Model of an ion on its second red and first blue sidebands with a Kerr term: bounds on ⟨a†a⟩

A doublet (σz = ±1, σ₊ = σ₋† = |↑⟩⟨↓|) couples to an untruncated oscillator a. In units of a's quantum,
H = a†a + 2.5σz + 0.5a†²a² + 0.2(a²σ₊ + a†²σ₋) + 0.4(a†σ₊ + aσ₋).
Enclose ⟨a†a⟩ in the lowest of the states that H connects to |0,↑⟩ (no quanta).

Bounds are rounded outwards (lower ones down, upper ones up), and pivots are rounded down. Widths come from the printed numbers.

aσ₋ annihilates |0,↑⟩, and a†²σ₋ and a†σ₊ alternately generate |0,↑⟩, |2,↓⟩, |3,↑⟩, |5,↓⟩, |6,↑⟩, …. In this chain d(n) = ⟨n|H|n⟩ and β(n) = ⟨n−1|H|n⟩², counting sites from 0.
|3j,↑⟩: d(2j) = 3j + 2.5 + 0.5(3j)(3j−1) = 4.5j² + 1.5j + 2.5, β(2j) = 0.16(3j).
|3j+2,↓⟩: d(2j+1) = (3j+2) − 2.5 + 0.5(3j+2)(3j+1) = 4.5j² + 7.5j + 0.5, β(2j+1) = 0.04(3j+2)(3j+1).
Thus d = 2.5, 0.5, 8.5, 12.5, 23.5, 33.5, 47.5, 63.5, … and β = 0, 0.08, 0.48, 0.8, 0.96, 2.24, 1.44, 4.4, ….

The lowest state is a trial state for H + εa†a, whose lowest level therefore obeys E(ε) ≤ E(0) + ε⟨a†a⟩. So E(0) is needed from above, and E(±ε) from below. The state ψ = (27, −200, 17, −1) has Σψ² = 41019 and Σdψ² = 1822.5 + 20000 + 2456.5 + 12.5 = 24291.5, and the links subtract 2(5400√0.08 + 3400√0.48 + 17√0.8) ≥ 7796.2, so ⟨H⟩ ≤ (24291.5 − 7796.2)/41019 ≤ 0.4022. Its own value of a†a, (80000 + 867 + 5)/41019 ≈ 1.97, is no bound.

For ε = 0.05, d(2j) = 4.5j² + 1.65j + 2.5 and d(2j+1) = 4.5j² + 7.65j + 0.6. For any weight q > 0, a link can lower the energy by at most qψ(n)² + (β/q)ψ(n−1)², by a completed square. So H ≥ diag R, with R(n) = d(n) − q(n) − β(n+1)/q(n+1) and q(0) = 0. The weights q(2j) = 2(3j) and q(2j+1) = 2(3j+2) give
R(2j) = 4.5j² + 1.65j + 2.5 − 2(3j) − 0.02(3j+1) = 4.5j² − 4.41j + 2.48,
R(2j+1) = 4.5j² + 7.65j + 0.6 − 2(3j+2) − 0.08 = 4.5j² + 1.65j − 3.48.
Beyond site 3, R(n) ≥ R(4) = 11.66 ≥ x = 0.5005, so there the pivots of H − x, eliminated inwards by p(n) = d(n) − x − β(n+1)/p(n+1), are at least q(n). From q(4) = 12, rounding down:
p(3): 12.2495 − 0.96/12 → 12.1695
p(2): 8.1495 − 0.8/12.1695 → 8.0837
p(1): 0.0995 − 0.48/8.0837 → 0.0401
p(0): 1.9995 − 0.08/0.0401 → 0.0044
All are positive, so E(0.05) ≥ 0.5005.

For ε = −0.05, d(2j) = 4.5j² + 1.35j + 2.5 and d(2j+1) = 4.5j² + 7.35j + 0.4. The same q gives R(2j) = 4.5j² − 4.71j + 2.48 and R(2j+1) = 4.5j² + 1.35j − 3.68. Beyond site 3, R(n) ≥ R(4) = 11.06 ≥ x = 0.3033, and from q(4) = 12:
p(3): 11.9467 − 0.96/12 → 11.8667
p(2): 8.0467 − 0.8/11.8667 → 7.9792
p(1): 0.0967 − 0.48/7.9792 → 0.0365
p(0): 2.1967 − 0.08/0.0365 → 0.0049
So E(−0.05) ≥ 0.3033.

Hence ⟨a†a⟩ ≥ (0.5005 − 0.4022)/0.05 = 1.966 and ⟨a†a⟩ ≤ (0.4022 − 0.3033)/0.05 = 1.978. With more digits in the energies, and ⟨a†a⟩ ≈ 1.97 as the scale:
last site kept | ε | lower | upper | width/⟨a†a⟩
1 | ±0.1 | 1.17 | 2.76 | 0.81
1 | ±0.01 | −5.9 | 9.9 | 8.0
1 | ±0.001 | −77 | 81 | 80
3 | ±0.1 | 1.9681 | 1.9751 | 0.0036
3 | ±0.01 | 1.9712 | 1.9726 | 7.1e-4
3 | ±0.001 | 1.9687 | 1.9752 | 0.0033
5 | ±0.1 | 1.9682 | 1.9751 | 0.0035
5 | ±0.01 | 1.97158 | 1.97227 | 3.5e-4
5 | ±0.001 | 1.971896 | 1.971965 | 3.5e-5

The curvature −E″(0) ≈ 0.068 adds about 0.068|ε| to the width at small ε, while errors in the energies are divided by |ε|. From the row with last site 5 and ε = ±0.001, 1.971896 ≤ ⟨a†a⟩ ≤ 1.971965.